Sums of squares for the gap of a 6-state chain with a matrix-product ground state

On an infinite chain with the states |0⟩, |1⟩, |2⟩, |3⟩, |4⟩, |5⟩, Ω has amplitudes ⋯A(s₁)A(s₂)⋯, where
A(0) = [[0,0,1], [0,0,0], [0,0,0]]
A(1) = [[0,1,0], [0,0,0], [0,0,0]]
A(2) = [[0,0,0], [1,0,0], [0,0,0]]
A(3) = [[0,0,0], [1,0,0], [0,1,0]]
A(4) = [[0,0,0], [0,0,1], [0,0,0]]
A(5) = [[1,0,0], [0,1,0], [0,0,1]]
In H = Σhᵢ, each h projects 2 adjacent sites on the kernel of their density matrix in Ω. Bound the bulk gap Δ.

All bounds are rounded outwards (lower ones down, upper ones up). The percentage width comes from the printed bounds, as does the percentage after “at least”, which is rounded down.

The entries of A(s₁)A(s₂) give the 2-site states that occur in Ω:
(1,1): |12⟩ + |13⟩ + |55⟩
(1,2): |03⟩ + |15⟩ + |51⟩
(1,3): |05⟩ + |14⟩ + |50⟩
(2,1): |25⟩ + |35⟩ + |52⟩ + |53⟩
(2,2): |21⟩ + |31⟩ + |43⟩ + |55⟩
(2,3): |20⟩ + |30⟩ + |45⟩ + |54⟩
(3,1): |32⟩ + |33⟩
(3,2): |35⟩ + |53⟩
(3,3): |34⟩ + |55⟩
They span 9 of 36 dimensions. Products of length 2 span all 3×3 matrices and 3 sites have exactly 9 zero-energy states. So on any longer stretch those differ only by their end indices, and Ω is the infinite chain's only one. The range of h, split into the parts P that it does not mix, is the orthogonal complement, spanned by these orthogonal vectors (squared norms in brackets):
P₁: φ₁ = |00⟩ (1); φ₂ = |01⟩ (1); φ₃ = |02⟩ (1); φ₄ = |04⟩ (1); φ₅ = |10⟩ (1); φ₆ = |11⟩ (1); φ₇ = |22⟩ (1); φ₈ = |23⟩ (1); φ₉ = |24⟩ (1); φ₁₀ = |40⟩ (1); φ₁₁ = |41⟩ (1); φ₁₂ = |42⟩ (1); φ₁₃ = |44⟩ (1)
P₂: φ₁₄ = |03⟩ − |15⟩ (2); φ₁₅ = |03⟩ + |15⟩ − 2|51⟩ (6)
P₃: φ₁₆ = |05⟩ − |14⟩ (2); φ₁₇ = |05⟩ + |14⟩ − 2|50⟩ (6)
P₄: φ₁₈ = |12⟩ − |13⟩ (2); φ₁₉ = |21⟩ − |31⟩ (2); φ₂₀ = |21⟩ + |31⟩ − 2|43⟩ (6); φ₂₁ = 3|12⟩ + 3|13⟩ + 2|21⟩ + 2|31⟩ + 6|34⟩ + 2|43⟩ − 6|55⟩ (102)
P₅: φ₂₂ = |20⟩ − |30⟩ (2); φ₂₃ = |45⟩ − |54⟩ (2); φ₂₄ = |20⟩ + |30⟩ − |45⟩ − |54⟩ (4)
P₆: φ₂₅ = |25⟩ − |52⟩ (2)
P₇: φ₂₆ = |32⟩ − |33⟩ (2)
P₈: φ₂₇ = |35⟩ − |53⟩ (2)

The transfer map E(X) = ΣA(s)XA(s)ᵀ is [[1,1,1], [2,1,1], [0,1,1]] on X₁₁,X₂₂,X₃₃, [[1,0], [1,1]] on X₁₂,X₂₃ (likewise transposed) and 1 on X₁₃ (likewise transposed). From x²(x − 1)⁶(x − 3) = 0 its top eigenvalue is λ = 3, with left eigenvector L = diag(1, 1, 1) and right R = diag(3, 4, 2). The next in modulus is 1, so the correlation length is 0.910.

Upper bound. Superpose, with phases zˣ = e^(ikx), the states in which site x has B in place of A, where B(0) = 0, B(1) = e₁₃, B(2) = 2e₂₂, B(3) = 4e₂₂ + e₃₃, B(4) = 0, B(5) = 2e₁₂ + 3e₂₃ in matrix units eᵢⱼ. A term of H feels only the copies with B under it, and each φ with N ≠ 0 contributes:
φ | N = ⟨φ|BA + zAB⟩ | tr(N†LNR)/‖φ‖²
φ₇ | 2e₂₁ | 12
φ₈ | 2e₂₁ | 12
φ₉ | 2e₂₃ | 8
φ₁₄ | (−1−2z)e₁₃ | 5 + 4 cos k
φ₁₅ | (1+2z)e₁₃ | 5/3 + (4/3) cos k
φ₁₈ | (−1−2z)e₁₂ | 10 + 8 cos k
φ₂₁ | (−9+6z)e₁₂ + (6−12z)e₂₃ | 138/17 − (120/17) cos k
φ₂₃ | −2e₁₃ | 4
φ₂₄ | −2e₁₃ | 2
φ₂₅ | −2e₁₁ + 2e₂₂ | 14
φ₂₆ | (−1−2z)e₃₂ | 10 + 8 cos k
φ₂₇ | −2e₁₁ + (1−2z)e₂₂ + (1+2z)e₃₃ | 21 − 4 cos k
The sum 5497/51 + (524/51) cos k, over λ²tr(LR) = 81, is the energy per site: 223/153 at k = 0. Copies 0,1,2,3 sites apart overlap by 118/27, 58/27, 214/243, 254/729, and the Fourier sum of all overlaps is the squared norm per site, 104/9. So Δ ≤ 0.127. The single mode Σₓe^(ikx)(Oₓ − ⟨O⟩)Ω with O = |3⟩⟨5| and k = 0 gives 0.449. Optimizing B on 1, 2 sites (45, 270 parameters, 0.1 s) gives Δ ≤ 0.125, 0.118 at k = 0.

Lower bounds. Let εₘ be the least nonzero level of m consecutive terms with open ends. Terms more than 1 apart commute, so their products are ≥ 0, and ‖h‖ ≤ 1. Squaring the block and adding its translates, as Knabe did, then gives Δ ≥ (mεₘ − 1)/(m − 1), which no length below makes positive. More flexibly, a semidefinite program makes Σᵢⱼhᵢhⱼ/(m − |i − j|) − γΣhᵢ/m + Y⊗1 − 1⊗Y ≥ 0 on the block, where Y acts on the excited states of m − 1 terms, within each class of strings that they connect. Over all translates Y cancels and only distant products are missing, so H² ≥ γH and Δ ≥ γ.
m | largest matrix | εₘ ≥ | unknowns in Y | γ | seconds
2 | 34 | 0.1555 | 38 | fails (≈ −0.40) | 0.09
3 | 199 | 0.1713 | 1705 | 0.0887 | 5

What mattered at m = 3. Each version of that inequality is limited by a worst block state (uncertified), whose products at distance 0, 1, … add up to about the best γ, in units of its energy. With Y = 0 it has 25, 50, 25% of its energy on successive terms, whereas Y forces equal shares.
version | % of its energy in the leading parts of h | products by distance | γ
Y = 0 | P₁: 41, P₇: 41, P₆: 10, P₈: 8 | 1.000, −1.236, 0.012 | none
no products beyond distance 1 | P₁: 33, P₄: 27, P₆: 11, P₈: 11, the rest: 18 | 1.000, −1.033 | none
full | P₁: 34, P₄: 19, P₇: 19, P₆: 11, the rest: 17 | 1.0000, −0.9490, 0.0377 | 0.0887
The best trial state puts 32, 6, 1, 15, 3, 13, 19, 11% of its energy in P₁, P₂, P₃, P₄, P₅, P₆, P₇, P₈.

So 0.0887 ≤ Δ ≤ 0.118, a width of 25% of the upper bound. The level ε₃ exceeds Δ by at least 45%. A ring of 5 sites has gap 0.104 (uncertified).